Barta bounds for the 2pπ level of NBe¹⁰⁺ at R = 0.6

An electron in ℝ³ has H = −½Δ − 7/r_A − 4/r_B in atomic units, with A and B fixed 0.6 apart. With ξ = (r_A+r_B)/0.6 and η = (r_B−r_A)/0.6, 2pπ is ρe^(iφ)f(ξ)g(η), in cylindrical ρ and φ, where f has no node and g has no node. We enclose its energy E without any integral.

Bounds are rounded outwards (lower ones down, upper ones up). Gaps come from the printed bounds.

The atomic ψ = ρe^(iφ)exp(−(7/2)r_A) has Hψ/ψ = −49/8 − 4/r_B, which has no floor. With both cusps, ρe^(iφ)exp(−(7/2)r_A − 2r_B) has Hψ/ψ = −65/8 − 7cos θ, where AB subtends θ at the electron, so −121/8 ≤ E ≤ −9/8.

For E = −(50/9)p², 2r_Ar_B(H−E) acts on fg as the sum of
X = −(ξ²−1)∂² − 4ξ∂ + p²(ξ²−1) − 6.6ξ and Y = −(1−η²)∂² + 4η∂ + p²(1−η²) − 1.8η.
X's lowest eigenvalue α and Y's lowest β grow with p and cancel at 2pπ, so α + β ≥ 0 at some p proves E ≥ −(50/9)p². By Barta's inequality they lie within the ranges of Xf/f and Yg/g for positive trial functions.

From below, take p = 1.456, t = (ξ−1)/(ξ+1) in [0,1), and f = (ξ+1)^(0.267) e^(−1.456ξ)h(t). Then Xf/f has the term (2.912×2.267 − 6.6)ξ ≥ 0.001504, and the rest is −1.3115 − 0.3383t − [t(1−t)²h″ + (2 − 7.29t − 0.534t²)h′]/h. Put h = exp(∫v dt) with v = 0.045. That makes the rest
−1.4015 − 0.0123t + 0.0281t² − 0.0020t³,
whose turning and end values are −1.4015 at t = 0, −1.4029 at 0.22 and −1.3877 at 1. Adding the ξ term's 0.001504, α ≥ −1.402.
Put g = exp(∫v dη) with v = 0.495 + 0.398η. Then Yg/g = 2.1199 − 1.8η − 2.1199η² − (1−η²)(0.6430 + 0.3940η + 0.1584η²) + 4η(0.495 + 0.398η)
= 1.4769 − 0.2140η − 0.0433η² + 0.3940η³ + 0.1584η⁴,
whose turning and end values are 1.4120 at η = −1, 1.5351 at −0.44, 1.4135 at 0.42 and 1.7720 at 1. So β ≥ 1.412, α + β ≥ 0.01, and E ≥ −(50/9)(1.456)² ≥ −11.78. Here and below, coefficients are shown rounded, but each step and value uses the exact ones.

From above, take p = 1.44, and f = (ξ+1)^(0.29) e^(−1.44ξ)h(t). Then Xf/f has the term (2.88×2.29 − 6.6)ξ ≤ −0.0048, and the rest is −1.4152 − 0.3741t − [t(1−t)²h″ + (2 − 7.18t − 0.58t²)h′]/h. Put h = exp(∫v dt) with v = 0.05. That makes the rest
−1.5152 − 0.0176t + 0.034t² − 0.0025t³,
whose turning and end values are −1.5152 at t = 0, −1.5175 at 0.27 and −1.5013 at 1. Adding the ξ term's −0.0048, α ≤ −1.506.
Put g = exp(∫v dη) with v = 0.53 + 0.29η. Then Yg/g = 2.0736 − 1.8η − 2.0736η² − (1−η²)(0.5709 + 0.3074η + 0.0841η²) + 4η(0.53 + 0.29η)
= 1.5027 + 0.0126η − 0.4268η² + 0.3074η³ + 0.0841η⁴,
whose turning and end values are 0.8400 at η = −1, 1.5028 at 0.02, 1.4279 at 0.72 and 1.4800 at 1. So β ≤ 1.503, α + β ≤ −0.003, and E ≤ −(50/9)(1.44)² ≤ −11.52.

At p = 1.456, α's floor −1.402 becomes −1.65 without the coefficient 0.045. At p = 1.456, β's floor 1.412 becomes −0.21 without the coefficient 0.495 and −0.18 without the coefficient 0.398. Without (ξ+1)^(0.267), Xf/f would fall like −0.776ξ and give no bound.

Tuning p and the polynomials in the two exponents, of the listed degrees in t and η, gives these bounds on E. It starts from a fit to the finite-difference results below. The slack is how far the floors lie under α and β at the true p.
degrees | lower | upper | gap/(−E) | slack under α, β | time
0, 0 | −21.1 | −9.8 | 97% | 0.3, 3 | 2 ms
0, 1 | −15.2 | −11.0 | 36% | 0.3, 1 | 30 ms
1, 2 | −11.76 | −11.55 | 1.8% | 0.0005, 0.06 | 50 ms
1, 3 | −11.657 | −11.635 | 0.19% | 0.0005, 0.002 | 50 ms
2, 4 | −11.6553 | −11.6494 | 0.051% | 1×10⁻⁵, 0.002 | 60 ms
3, 6 | −11.65268 | −11.65255 | 0.0011% | <10⁻⁶, 4×10⁻⁵ | 70 ms
4, 8 | −11.6526057 | −11.6526043 | 1.2×10⁻⁵% | <10⁻⁶, <10⁻⁶ | 90 ms

Finite differences, uncertified, give E ≈ −11.6526 and α = −β ≈ −1.460. At degree 2, the best Yg/g touches its floor at −1.00 (weight 0.13) and 0.42 (weight 0.87), the weights being the Lagrange multipliers of the search for the highest floor. As a distribution these have ⟨η⟩ = 0.24 and ⟨η²⟩ = 0.28, against the true 0.21 and 0.24.